Is the ground state in a magnetic field rotationally symmetric?

(a) A particle in the plane has H = −∇² − BL + B²r²/4 + v, with L its angular momentum, B = 3 and v = r⁶/4 − 2r². Let E(m) be its lowest energy with L = m. Without a field the ground state has m = 0. Prove or refute that it still has.
(b) As in (a), with v = 2r⁶ − 2r².

Bounds are rounded outwards (lower ones down, upper ones up). Differences and percentages come from the rounded numbers as printed.

(a) For ψ = rᵐe^(imθ)f(r) with m ≥ 0, f is a radial function in 2m + 2 dimensions with V = v + B²r²/4 − mB, and E(−m) = E(m) + 2mB.

For m = 1, V = r⁶/4 + r²/4 − 3. Take f = (1 + r²)φ with φ = e^(−5r²/4), so that f′/φ = −5r³/2 − r/2. Averaging over the normalized φ², ⟨rⁿ⁺²⟩/⟨rⁿ⟩ = (n + 4)/5, so ⟨r²⟩ = 4/5, ⟨r⁴⟩ = 24/25, ⟨r⁶⟩ = 192/125, ⟨r⁸⟩ = 384/125 and ⟨r¹⁰⟩ = 4608/625. Then
  norm = ⟨r⁴ + 2r² + 1⟩ = 24/25 + 8/5 + 1 = 89/25
  kinetic = ⟨25r⁶/4 + 5r⁴/2 + r²/4⟩ = 48/5 + 12/5 + 1/5 = 61/5
  potential = ⟨r¹⁰/4 + r⁸/2 + r⁶/2 − 5r⁴/2 − 23r²/4 − 3⟩ = 1152/625 + 192/125 + 96/125 − 12/5 − 23/5 − 3 = −3658/625
and E(1) ≤ (61/5 − 3658/625)/(89/25) = 3967/2225 < 1.79.

For m = 0, V = r⁶/4 + r²/4. For real W(r), integrating ‖ψ′ + Wψ‖² by parts gives H = A†A + U, with A = d/dr + W and U = V + div W − W², where div W = W′ + W/r (it is enough to treat ψ that vanish near r = 0). As A†A ≥ 0, E(0) ≥ inf U, and a number lies under U if the difference can be written with no negative term. With W = br³ + ar, U = (1/4 − b²)r⁶ − 2abr⁴ + (−a² + 4b + 1/4)r² + 2a, and inf U is largest near a = 0.971 and b = 0.269. For W = 3r³/10 + 19r/20,
  div W = 6r²/5 + 19/10 and W² = 9r⁶/100 + 57r⁴/100 + 361r²/400
  U = 4r⁶/25 − 57r⁴/100 + 219r²/400 + 19/10
  U − 19/10 = 4r⁶/25 − 57r⁴/100 + 219r²/400 = (4/25)r²(r² − 57/32)² + 51r²/1280 ≥ 0
so E(0) ≥ 19/10 = 1.9.

So the claim is false. Uncertified, the levels for m = 0 to 3 are 2.030, 1.759, 2.051 and 2.826. The proved E(0) − E(1) ≥ 1.9 − 1.79 = 0.11 is 41% of the numerical difference.

(b) For m = 0, V = 2r⁶ + r²/4. The state ψ = e^(−ar²/2) has ⟨rⁿ⁺²⟩/⟨rⁿ⟩ = (n + 2)/(2a), and kinetic energy a. So ⟨H⟩ = a + 12/a³ + 1/(4a), which has a minimum near a = 2.48, and a = 5/2 gives E(0) ≤ 5/2 + 96/125 + 1/10 = 421/125 < 3.37.

For m = 1, V = 2r⁶ + r²/4 − 3. For real W(r), integrating ‖f′ + Wf‖² by parts gives H = A†A + U, with A = d/dr + W and U = V + div W − W², where div W = W′ + 3W/r (it is enough to treat f that vanish near r = 0). As A†A ≥ 0, E(1) ≥ inf U, and a number lies under U if the difference can be written with no negative term. With W = br³ + ar, U = (2 − b²)r⁶ − 2abr⁴ + (−a² + 6b + 1/4)r² + 4a − 3, and inf U is largest near a = 1.85 and b = 0.803. For W = 5r³/6 + 11r/6,
  div W = 5r² + 22/3 and W² = 25r⁶/36 + 55r⁴/18 + 121r²/36
  U = 47r⁶/36 − 55r⁴/18 + 17r²/9 + 13/3
  U − 13/3 = 47r⁶/36 − 55r⁴/18 + 17r²/9 = (47/36)r²(r² − 55/47)² + 19r²/188 ≥ 0
so E(1) ≥ 13/3 > 4.33.

With the same W, each further unit of m adds 2W/r − B = 5r²/3 + 2/3 to U. So the bound holds for every m ≥ 1, and the claim is true here.

Uncertified, the levels for m = 0 to 2 are 3.215, 4.673 and 7.108. The proved E(1) − E(0) ≥ 4.33 − 3.37 = 0.96 is 66% of the numerical difference.